Ising frustrated two-leg ladder, with J₁, J₂, J₃, J₄, J₅, J₆ and h

Each cell of an infinite frustrated two-leg ladder has spins a and b, each ±1. A prime marks a spin of the previous cell, and a double prime one of the cell before that. The energy is the sum over cells of w = J₁ab + J₂(aa′ + bb′) + J₃(ab′ + ba′) + J₄(aa″ + bb″) + J₅(ab″ + ba″) + J₆(aba′ + abb′ + aa′b′ + ba′b′) − h(a + b). Bound the least energy per cell, E₀, over all sequences, for (J₁, J₂, J₃, J₄, J₅, J₆, h) = (1, 1, 2, 2, −1, 1, 6), (−6, 6, −4, 5, −1, 1, 6) and (−1, 3, 2, 3, 1, −1, 5).

Write a cell (a, b) as U = ++, X = +−, Y = −+ or D = −−. A sequence is a walk v → v′ on 16 states, the last two cells, and w(x) is the cost of appending x. For any function u, u(v′) − u(v) telescopes, so E₀ ≥ min [w + u(v′) − u(v)] over all steps. Any cycle's mean cost is an upper bound, and the best u reaches the minimum mean cycle.

For (1, 1, 2, 2, −1, 1, 6), no step is cheaper than appending U to DD, so E₀ ≥ 1 − 2 − 4 − 4 + 2 − 12 = −19. Howard's policy iteration chooses one step p from each state, at first the cheapest. It keeps the best cycle, reroutes the states that miss it, and solves u(v) = w − (cycle mean) + u(v′) along p. The next round takes the steps of least w + u(v′). The table gives each round's p, after rerouting, and its u.

v | w(U) | w(X) | w(Y) | w(D) | p₁ | u₁ | p₂ | u₂ | p₃ | u₃
UU | 1 | −3 | −3 | 5 | X | 7 | X | 7 | X | 7
UX | −11 | −3 | 1 | 13 | U | 0 | U | 0 | U | 0
UY | −11 | 1 | −3 | 13 | U | 0 | U | 0 | U | 0
UD | −15 | 1 | 1 | 13 | U | 9 | X | 7 | U | 2
XU | −1 | 3 | −9 | 7 | Y | 1 | Y | 1 | Y | 1
XX | −13 | 3 | −5 | 15 | U | −2 | U | −2 | U | −2
XY | −13 | 7 | −9 | 15 | U | −2 | U | −2 | U | −2
XD | −17 | 7 | −5 | 15 | U | 7 | Y | 1 | U | 0
YU | −1 | −9 | 3 | 7 | X | 1 | X | 1 | X | 1
YX | −13 | −9 | 7 | 15 | U | −2 | U | −2 | U | −2
YY | −13 | −5 | 3 | 15 | U | −2 | U | −2 | U | −2
YD | −17 | −5 | 7 | 15 | U | 7 | X | 1 | U | 0
DU | −3 | −3 | −3 | 9 | U | 14 | X | 7 | X | 7
DX | −15 | −3 | 1 | 17 | U | −4 | U | −4 | U | −4
DY | −15 | 1 | −3 | 17 | U | −4 | U | −4 | U | −4
DD | −19 | 1 | 1 | 17 | U | 5 | U | −2 | U | −2

Gaps are relative to the full range of the energy per cell, from the minimum to the maximum mean cycle, 27.
Round 1: repeating (UYUX) gives E₀ ≤ −10. A worst step, DU → UX, gives E₀ ≥ −3 − 14 = −17, a gap of 26%.
Round 2: repeating (UYUX) gives E₀ ≤ −10. The worst step, UD → DU, gives E₀ ≥ −15 + 7 − 7 = −15, a gap of 19%.
Round 3: repeating (UYUX) gives E₀ ≤ −10. Take u = u₃. Then no excess Δ = w + u(v′) − u(v) + 10 is negative:

v | u | Δ(U) | Δ(X) | Δ(Y) | Δ(D)
UU | 7 | 11 | 0 | 0 | 10
UX | 0 | 0 | 5 | 9 | 23
UY | 0 | 0 | 9 | 5 | 23
UD | 2 | 0 | 5 | 5 | 19
XU | 1 | 15 | 12 | 0 | 18
XX | −2 | 0 | 13 | 5 | 27
XY | −2 | 0 | 17 | 1 | 27
XD | 0 | 0 | 13 | 1 | 23
YU | 1 | 15 | 0 | 12 | 18
YX | −2 | 0 | 1 | 17 | 27
YY | −2 | 0 | 5 | 13 | 27
YD | 0 | 0 | 1 | 13 | 23
DU | 7 | 7 | 0 | 0 | 14
DX | −4 | 0 | 9 | 13 | 31
DY | −4 | 0 | 13 | 9 | 31
DD | −2 | 0 | 9 | 9 | 27

Δ vanishes along UY → YU → UX → XU → UY, which repeats (UXUY), so E₀ = 2J₅ − 2J₆ − h = −10. No other cycle ties. A cheapest fault, …(UXUY) UXXUY (UXUY)…, pays 5 on UX → XX. Now vary h ≥ 0 alone. As E₀ is concave, certificates at the crossings and limits (not shown) prove the whole table.

a ground state | E₀ | range
(XXYY) | −7 | 0 ≤ h ≤ 3
(UXUY) | −4 − h | 3 ≤ h ≤ 17
(U) | 13 − 2h | h ≥ 17

For (−6, 6, −4, 5, −1, 1, 6), no step is cheaper than appending U to DD, so E₀ ≥ −6 − 12 + 8 − 10 + 2 − 12 = −30.

v | w(U) | w(X) | w(Y) | w(D) | p₁ | u₁ | p₂ | u₂ | p₃ | u₃ | p₄ | u₄
UU | −2 | 4 | 4 | −6 | D | 0 | D | 0 | D | 0 | D | 0
UX | −12 | 26 | −14 | 0 | Y | −6 | D | 2 | D | 2 | Y | −2
UY | −12 | −14 | 26 | 0 | X | −6 | D | 2 | D | 2 | X | −2
UD | −14 | 8 | 8 | −2 | U | −20/3 | D | −8 | D | −8 | D | −8
XU | −10 | 16 | −8 | 2 | U | 8/3 | Y | 8 | U | 4 | U | 4
XX | −20 | 38 | −26 | 8 | Y | −18 | Y | −10 | Y | −14 | Y | −14
XY | −20 | −2 | 14 | 8 | U | −14/3 | U | 2 | U | −2 | U | −2
XD | −22 | 20 | −4 | 6 | U | −44/3 | U | −12 | U | −12 | U | −12
YU | −10 | −8 | 16 | 2 | U | 8/3 | X | 8 | U | 4 | U | 4
YX | −20 | 14 | −2 | 8 | U | −14/3 | U | 2 | U | −2 | U | −2
YY | −20 | −26 | 38 | 8 | X | −18 | X | −10 | X | −14 | X | −14
YD | −22 | −4 | 20 | 6 | U | −44/3 | U | −12 | U | −12 | U | −12
DU | −18 | 4 | 4 | 10 | U | −16/3 | U | −4 | U | −4 | U | −4
DX | −28 | 26 | −14 | 16 | U | −38/3 | U | −6 | U | −10 | U | −10
DY | −28 | −14 | 26 | 16 | U | −38/3 | U | −6 | U | −10 | U | −10
DD | −30 | 8 | 8 | 14 | U | −68/3 | U | −20 | U | −20 | U | −20

Gaps are relative to the full range, 52.
Round 1: repeating (DUU) gives E₀ ≤ −38/3. The worst step, UD → DD, gives E₀ ≥ −2 − 68/3 + 20/3 = −18, a gap of 10%.
Round 2: repeating (DDUU) gives E₀ ≤ −14. A worst step, XU → UU, gives E₀ ≥ −10 − 8 = −18, a gap of 7.7%.
Round 3: repeating (DDUU) gives E₀ ≤ −14. A worst step, UX → XY, gives E₀ ≥ −14 − 2 − 2 = −18, a gap of 7.7%.
Round 4: repeating (DDUU) gives E₀ ≤ −14. Take u = u₄. Then no excess Δ = w + u(v′) − u(v) + 14 is negative:

v | u | Δ(U) | Δ(X) | Δ(Y) | Δ(D)
UU | 0 | 12 | 16 | 16 | 0
UX | −2 | 8 | 28 | 0 | 4
UY | −2 | 8 | 0 | 28 | 4
UD | −8 | 4 | 20 | 20 | 0
XU | 4 | 0 | 24 | 0 | 4
XX | −14 | 12 | 52 | 0 | 24
XY | −2 | 0 | 12 | 16 | 12
XD | −12 | 0 | 36 | 12 | 12
YU | 4 | 0 | 0 | 24 | 4
YX | −2 | 0 | 16 | 12 | 12
YY | −14 | 12 | 0 | 52 | 24
YD | −12 | 0 | 12 | 36 | 12
DU | −4 | 0 | 20 | 20 | 20
DX | −10 | 0 | 36 | 8 | 28
DY | −10 | 0 | 8 | 36 | 28
DD | −20 | 0 | 32 | 32 | 28

Δ vanishes along XY → YU → UX → XY, which repeats (UXY), so E₀ = (2J₃ + 2J₅ − J₁ − 2J₂ − 2J₄ − 4J₆ − 2h)/3 = −14. The only other such cycles, (UYX) and (UUDD), share no state with it or each other, so there is no residual entropy. Now vary J₆ alone.

a ground state | E₀ | range
(U) | 4J₆ − 6 | J₆ ≤ −3
(UUD) | (4J₆ − 42)/3 | −3 ≤ J₆ ≤ 0
(UUDD) | −14 | 0 ≤ J₆ ≤ 1
(UXY) | (−38 − 4J₆)/3 | 1 ≤ J₆ ≤ 7
(UXUY) | −8 − 2J₆ | 7 ≤ J₆ ≤ 13
(D) | 18 − 4J₆ | J₆ ≥ 13

For (−1, 3, 2, 3, 1, −1, 5), no step is cheaper than appending U to DD, so E₀ ≥ −1 − 6 − 4 − 6 − 2 − 10 = −29.

v | w(U) | w(X) | w(Y) | w(D) | p₁ | u₁ | p₂ | u₂
UU | 3 | 3 | 3 | −9 | D | 0 | D | 0
UX | −1 | 3 | −1 | −1 | U | 52/3 | D | 0
UY | −1 | −1 | 3 | −1 | U | 52/3 | D | 0
UD | −13 | −1 | −1 | 15 | U | −8/3 | U | −8/3
XU | −5 | 7 | −1 | −1 | U | 20/3 | U | 20/3
XX | −9 | 7 | −5 | 7 | U | 28/3 | D | 8
XY | −9 | 3 | −1 | 7 | U | 28/3 | D | 8
XD | −21 | 3 | −5 | 23 | U | −32/3 | U | −32/3
YU | −5 | −1 | 7 | −1 | U | 20/3 | U | 20/3
YX | −9 | −1 | 3 | 7 | U | 28/3 | D | 8
YY | −9 | −5 | 7 | 7 | U | 28/3 | D | 8
YD | −21 | −5 | 3 | 23 | U | −32/3 | U | −32/3
DU | −13 | 3 | 3 | 7 | U | −4/3 | U | −4/3
DX | −17 | 3 | −1 | 15 | U | 4/3 | U | 4/3
DY | −17 | −1 | 3 | 15 | U | 4/3 | U | 4/3
DD | −29 | −1 | −1 | 31 | U | −56/3 | U | −56/3

Gaps are relative to the full range, 128/3.
Round 1: repeating (DUU) gives E₀ ≤ −35/3. A worst step, UX → XD, gives E₀ ≥ −1 − 32/3 − 52/3 = −29, a gap of 41%.
Round 2: repeating (DUU) gives E₀ ≤ −35/3. Take u = u₂. Then no excess Δ = w + u(v′) − u(v) + 35/3 is negative:

v | u | Δ(U) | Δ(X) | Δ(Y) | Δ(D)
UU | 0 | 44/3 | 44/3 | 44/3 | 0
UX | 0 | 52/3 | 68/3 | 56/3 | 0
UY | 0 | 52/3 | 56/3 | 68/3 | 0
UD | −8/3 | 0 | 44/3 | 44/3 | 32/3
XU | 20/3 | 0 | 12 | 4 | 4/3
XX | 8 | 4/3 | 56/3 | 20/3 | 0
XY | 8 | 4/3 | 44/3 | 32/3 | 0
XD | −32/3 | 0 | 80/3 | 56/3 | 80/3
YU | 20/3 | 0 | 4 | 12 | 4/3
YX | 8 | 4/3 | 32/3 | 44/3 | 0
YY | 8 | 4/3 | 20/3 | 56/3 | 0
YD | −32/3 | 0 | 56/3 | 80/3 | 80/3
DU | −4/3 | 0 | 16 | 16 | 52/3
DX | 4/3 | 0 | 64/3 | 52/3 | 44/3
DY | 4/3 | 0 | 52/3 | 64/3 | 44/3
DD | −56/3 | 0 | 92/3 | 92/3 | 128/3

Δ vanishes along UD → DU → UU → UD, which repeats (UUD), so E₀ = (3J₁ − 2J₂ − 2J₃ − 2J₄ − 2J₅ + 4J₆ − 2h)/3 = −35/3. No other cycle ties. A cheapest fault, …(UUD) DUUD (UUD)…, pays 32/3 on UD → DD. Now vary J₆ alone.

a ground state | E₀ | range
(U) | 7 + 4J₆ | J₆ ≤ −13/2
(UUD) | (4J₆ − 31)/3 | −13/2 ≤ J₆ ≤ 1
(UUDD) | −9 | 1 ≤ J₆ ≤ 3
(UXUY) | −3 − 2J₆ | 3 ≤ J₆ ≤ 15
(D) | 27 − 4J₆ | J₆ ≥ 15